Driven Jaynes–Cummings model: bounds on ⟨σz⟩

A doublet (σz = ±1, σ₊ = σ₋† = |↑⟩⟨↓|) couples to an untruncated oscillator a. In units of a's quantum,
H = a†a + 0.25σz + 1.5(aσ₊ + a†σ₋) + 1.5(σ₊ + σ₋).
Enclose ⟨σz⟩ in the lowest of the states that H connects to |0,↓⟩ (no quanta).

Bounds are rounded outwards (lower ones down, upper ones up), and pivots are rounded down. Widths come from the printed numbers.

aσ₊ annihilates |0,↓⟩, and σ₊ and a†σ₋ alternately generate |0,↓⟩, |0,↑⟩, |1,↓⟩, |1,↑⟩, |2,↓⟩, …. In this chain d(n) = ⟨n|H|n⟩ and β(n) = ⟨n−1|H|n⟩², counting sites from 0.
|j,↓⟩: d(2j) = j − 0.25, β(2j) = 2.25j.
|j,↑⟩: d(2j+1) = j + 0.25, β(2j+1) = 2.25.
Thus d = −0.25, 0.25, 0.75, 1.25, 1.75, 2.25, 2.75, 3.25, … and β = 0, 2.25, 2.25, 2.25, 4.5, 2.25, 6.75, 2.25, ….

The lowest state is a trial state for H + εσz, whose lowest level therefore obeys E(ε) ≤ E(0) + ε⟨σz⟩. So E(0) is needed from above, and E(±ε) from below. The state ψ = (78, −100, 84, −63, 43, −22, 13, −5, 3, −1) has Σψ² = 29646 and Σdψ² = −1521 + 2500 + 5292 + 4961.25 + 3235.75 + 1089 + 464.75 + 81.25 + 33.75 + 4.25 = 16141, and the links subtract 2(7800√2.25 + 8400√2.25 + 5292√2.25 + 2709√4.5 + 946√2.25 + 286√6.75 + 65√2.25 + 15√9 + 3√2.25) ≥ 80587.4, so ⟨H⟩ ≤ (16141 − 80587.4)/29646 ≤ −2.1738. Its own value of σz, (−6084 + 10000 − 7056 + 3969 − 1849 + 484 − 169 + 25 − 9 + 1)/29646 ≈ −0.0232, is no bound.

For ε = 0.05, d(2j) = j − 0.3 and d(2j+1) = j + 0.3. For any weight q > 0, a link can lower the energy by at most qψ(n)² + (β/q)ψ(n−1)², by a completed square. So H ≥ diag R, with R(n) = d(n) − q(n) − β(n+1)/q(n+1) and q(0) = 0. The weights q(2j) = 0.9j and q(2j+1) = 1.5 give
R(2j) = j − 0.3 − 0.9j − 1.5 = 0.1j − 1.8,
R(2j+1) = j + 0.3 − 1.5 − 2.5 = j − 3.7.
Beyond site 9, R(n) ≥ R(10) = −1.3 ≥ x = −2.1756, so there the pivots of H − x, eliminated inwards by p(n) = d(n) − x − β(n+1)/p(n+1), are at least q(n). From q(10) = 4.5, rounding down:
p(9): 6.4756 − 11.25/4.5 → 3.9756
p(8): 5.8756 − 2.25/3.9756 → 5.3096
p(7): 5.4756 − 9/5.3096 → 3.7805
p(6): 4.8756 − 2.25/3.7805 → 4.2804
p(5): 4.4756 − 6.75/4.2804 → 2.8986
p(4): 3.8756 − 2.25/2.8986 → 3.0993
p(3): 3.4756 − 4.5/3.0993 → 2.0236
p(2): 2.8756 − 2.25/2.0236 → 1.7637
p(1): 2.4756 − 2.25/1.7637 → 1.1998
p(0): 1.8756 − 2.25/1.1998 → 0.0002
All are positive, so E(0.05) ≥ −2.1756.

For ε = −0.05, d(2j) = j − 0.2 and d(2j+1) = j + 0.2. The same q gives R(2j) = 0.1j − 1.7 and R(2j+1) = j − 3.8. Beyond site 9, R(n) ≥ R(10) = −1.2 ≥ x = −2.1737, and from q(10) = 4.5:
p(9): 6.3737 − 11.25/4.5 → 3.8737
p(8): 5.9737 − 2.25/3.8737 → 5.3928
p(7): 5.3737 − 9/5.3928 → 3.7048
p(6): 4.9737 − 2.25/3.7048 → 4.3663
p(5): 4.3737 − 6.75/4.3663 → 2.8277
p(4): 3.9737 − 2.25/2.8277 → 3.178
p(3): 3.3737 − 4.5/3.178 → 1.9577
p(2): 2.9737 − 2.25/1.9577 → 1.8243
p(1): 2.3737 − 2.25/1.8243 → 1.1403
p(0): 1.9737 − 2.25/1.1403 → 0.0005
So E(−0.05) ≥ −2.1737.

Hence ⟨σz⟩ ≥ (−2.1756 + 2.1738)/0.05 = −0.036 and ⟨σz⟩ ≤ (−2.1738 + 2.1737)/0.05 = −0.002. With more digits in the energies:
last site kept | ε | lower | upper | width/range of σz
4 | ±0.1 | −1.11 | 0.99 | 1.1
4 | ±0.01 | −10.3 | 10.2 | 10
4 | ±0.001 | −103 | 103 | 103
9 | ±0.1 | −0.040 | 0.001 | 0.021
9 | ±0.01 | −0.028 | −0.011 | 0.0085
9 | ±0.001 | −0.09 | 0.05 | 0.070
15 | ±0.1 | −0.040 | 0.001 | 0.021
15 | ±0.01 | −0.0215 | −0.0175 | 0.0020
15 | ±0.001 | −0.01968 | −0.01928 | 2.0e-4

The curvature −E″(0) ≈ 0.39 adds about 0.39|ε| to the width at small ε, while errors in the energies are divided by |ε|. From the row with last site 15 and ε = ±0.001, −0.01968 ≤ ⟨σz⟩ ≤ −0.01928.